Building a superpotential for an algebraic well, one function at a time

In the continuum in three dimensions, H = −∇² + V(r) (ħ = 1, mass ½), with V(r) = −100/(1 + r)⁴. Bound the lowest level E with ℓ = 0 and with ℓ = 1 by factorizing H. Errors are relative to the binding energy.

Bounds are rounded outwards (lower ones down, upper ones up). Errors come from the printed numbers, unless stated otherwise.

For ℓ = 0 and any φ(r), let A = d/dr − 1/r + φ. On reduced radial functions H = A†A + L, where L = V + φ′ + 2φ/r − φ², so E ≥ inf L (Barta), as A†A ≥ 0. If the solution of Au = 0 has a finite norm and energy, it gives the upper bound ⟨L⟩. Maximizing inf L is a convex problem. Of 27 candidate terms, each step adds the one that does best and can be rounded and proved in interval arithmetic, with near ties going to the shorter formula. A few of the others, picked by rank, are compared with it, using unrounded and uncertified optima. The tables give each step's bounds, L at a few radii, and the time to round and prove the lower bound. Errors are measured from the middle of the node count's interval.

1. Alone, r/√(0.01 + r²) leaves an error of 21%. Using r e^(−2r) instead would make it about the same, and using a constant instead would make it 1.5 times as large. With φ = 4r/√(0.01 + r²), L = 12/√(0.01 + r²) − 16r²/(0.01 + r²) − 4r²/(0.01 + r²)^(3/2) − 100/(1 + r)⁴ ≥ −23.1, tightest at r ≈ 0.27. Here u = r exp(−4√(0.01 + r²)).
2. Adding r e^(−r²) removes 78% of the error. That gain would be 97% as large with r e^(−r), under 1% with 1/√r and under 1% with a constant. With φ = 2.4r/√(0.01 + r²) + 5.2r e^(−r²), L = 7.2/√(0.01 + r²) − 5.76r²/(0.01 + r²) − 2.4r²/(0.01 + r²)^(3/2) − 100/(1 + r)⁴ + 15.6e^(−r²) − 10.4r²e^(−r²) − 24.96r²e^(−r²)/√(0.01 + r²) − 27.04r²e^(−2r²) ≥ −19.94, tightest at r ≈ 0.21 and 0.72. Here u = r exp(2.6e^(−r²) − 2.4√(0.01 + r²)).
3. Adding r e^(−5r) removes 66% of the error. That gain would be 80% as large with r/(0.25 + r²), under 1% with 1/√r and under 1% with a constant. With φ = 0.2r/√(0.01 + r²) + 8.62r e^(−r²) + 16.3r e^(−5r), φ′ = 2/(1 + 100r²)^(3/2) + 8.62(1 − 2r²)e^(−r²) + 16.3(1 − 5r)e^(−5r) and L ≥ −19.35, tightest at r ≈ 0.24 and 0.55.
4. Adding r/(1 + r²) removes 54% of the error. That gain would be 79% as large with r/√(1 + r²). The term r e^(−r²) drops out. With φ = −0.1r/√(0.01 + r²) + 18.84r e^(−5r) + 9.1r/(1 + r²), φ′ = −1/(1 + 100r²)^(3/2) + 18.84(1 − 5r)e^(−5r) − 9.1(1 + r)(r − 1)/(1 + r²)² and L ≥ −19.19, tightest at r ≈ 0 and 0.28.
5. Adding r/(0.04 + r²) removes 73% of the error. That gain would be 93% as large with r e^(−100r²). The term r/√(0.01 + r²) drops out. With φ = 21.6r e^(−5r) + 9.086r/(1 + r²) − 0.1247r/(0.04 + r²), φ′ = 108(0.2 − r)e^(−5r) − 9.086(1 + r)(r − 1)/(1 + r²)² + 3.1175(1 + 5r)(5r − 1)/(1 + 25r²)² and L ≥ −19.09, tightest at r ≈ 0.12, 0.31 and 0.67.

A validated node count gives −19.05224 < E < −19.05223.
step | lower | error | upper | error | L(0.05) | L(0.19) | L(0.34) | L(0.56) | L(1) | time
1 | −23.1 | 21% | −18.81 | 1.3% | 14.7 | −21.1 | −22.3 | −18.1 | −14.1 | 40 ms
2 | −19.94 | 4.7% | −19.033 | 0.10% | −8.41 | −19.87 | −19.14 | −19.47 | −18.04 | 80 ms
3 | −19.35 | 1.6% | −16.3 | 14% | −17.93 | −19.26 | −19.26 | −19.34 | −15.01 | 0.1 s
4 | −19.19 | 0.72% | u ∉ L² | – | −18.54 | −19.02 | −19.15 | −19.10 | −18.56 | 0.2 s
5 | −19.09 | 0.20% | −19.0509 | 0.0070% | −18.639 | −19.062 | −19.086 | −19.068 | −18.457 | 0.2 s

Refitting without one term multiplies the final unrounded error by 34 (r e^(−5r)), 240 (r/(1 + r²)) and 3.8 (r/(0.04 + r²)). At step 5 the dual optimum (uncertified), the lowest-energy distribution that these terms can't rule out, puts probabilities 0.160, 0.574 and 0.266 at r ≈ 0.122, 0.307 and 0.667. Its ⟨r⟩ ≈ 0.373 and ⟨V⟩ ≈ −33.2 compare with the true 0.372 and −33.2.

For ℓ = 1, L = V + φ′ + 4φ/r − φ².

1. Alone, 1/(2 + r) leaves an error of 49%. Using e^(−0.5r) instead would make it 1.2 times as large, and using r e^(−2r) instead would make it 1.2 times as large. With φ = 9/(2 + r), L = 36/(r(2 + r)) − 90/(2 + r)² − 100/(1 + r)⁴ ≥ −5.52, tightest at r ≈ 0.57. Here u = r² (2 + r)⁻⁹.
2. Adding 1/(0.5 + r) removes 93% of the error. That gain would be 95% as large with r/(0.04 + r²). With φ = 16.3/(2 + r) − 3.46/(0.5 + r), L = −13.84/(r(0.5 + r)) + 65.2/(r(2 + r)) − 8.5116/(0.5 + r)² + 112.796/((0.5 + r)(2 + r)) − 281.99/(2 + r)² − 100/(1 + r)⁴ ≥ −3.83, tightest at r ≈ 1.2. Here u = r² (0.5 + r)^(3.46) (2 + r)^(−16.3).
3. Adding e^(−2r) removes 93% of the error. That gain would be 73% as large with r e^(−4r²). With φ = 23.5/(2 + r) − 7.991/(0.5 + r) + 4.353e^(−2r), L = −31.964/(r(0.5 + r)) + 94/(r(2 + r)) − 55.865081/(0.5 + r)² + 375.577/((0.5 + r)(2 + r)) − 575.75/(2 + r)² − 100/(1 + r)⁴ + 17.412e^(−2r)/r − 8.706e^(−2r) + 69.569646e^(−2r)/(0.5 + r) − 204.591e^(−2r)/(2 + r) − 18.948609e^(−4r) ≥ −3.7047, tightest at r ≈ 0.54 and 1.6.

A validated node count gives −3.6950420 < E < −3.6950419.
step | lower | error | upper | error | L(0.2) | L(0.46) | L(0.76) | L(1.2) | L(2) | time
1 | −5.52 | 49% | −3.29 | 11% | 15.00 | −5.07 | −5.07 | −3.68 | −2.36 | 30 ms
2 | −3.83 | 3.7% | −3.6905 | 0.12% | −1.29 | −3.80 | −3.74 | −3.82 | −3.56 | 60 ms
3 | −3.7047 | 0.26% | −3.695000 | 0.0011% | −3.6981 | −3.7028 | −3.6954 | −3.6914 | −3.6759 | 0.1 s

At step 3 the dual optimum (uncertified), the lowest-energy distribution that these terms can't rule out, puts probabilities 0.032, 0.588 and 0.380 at r ≈ 0.220, 0.547 and 1.59. Its ⟨r⟩ ≈ 0.933 and ⟨V⟩ ≈ −12.6 compare with the true 0.826 and −12.8.

These factorizations alone put the excitation energy between 15.346 and 15.395.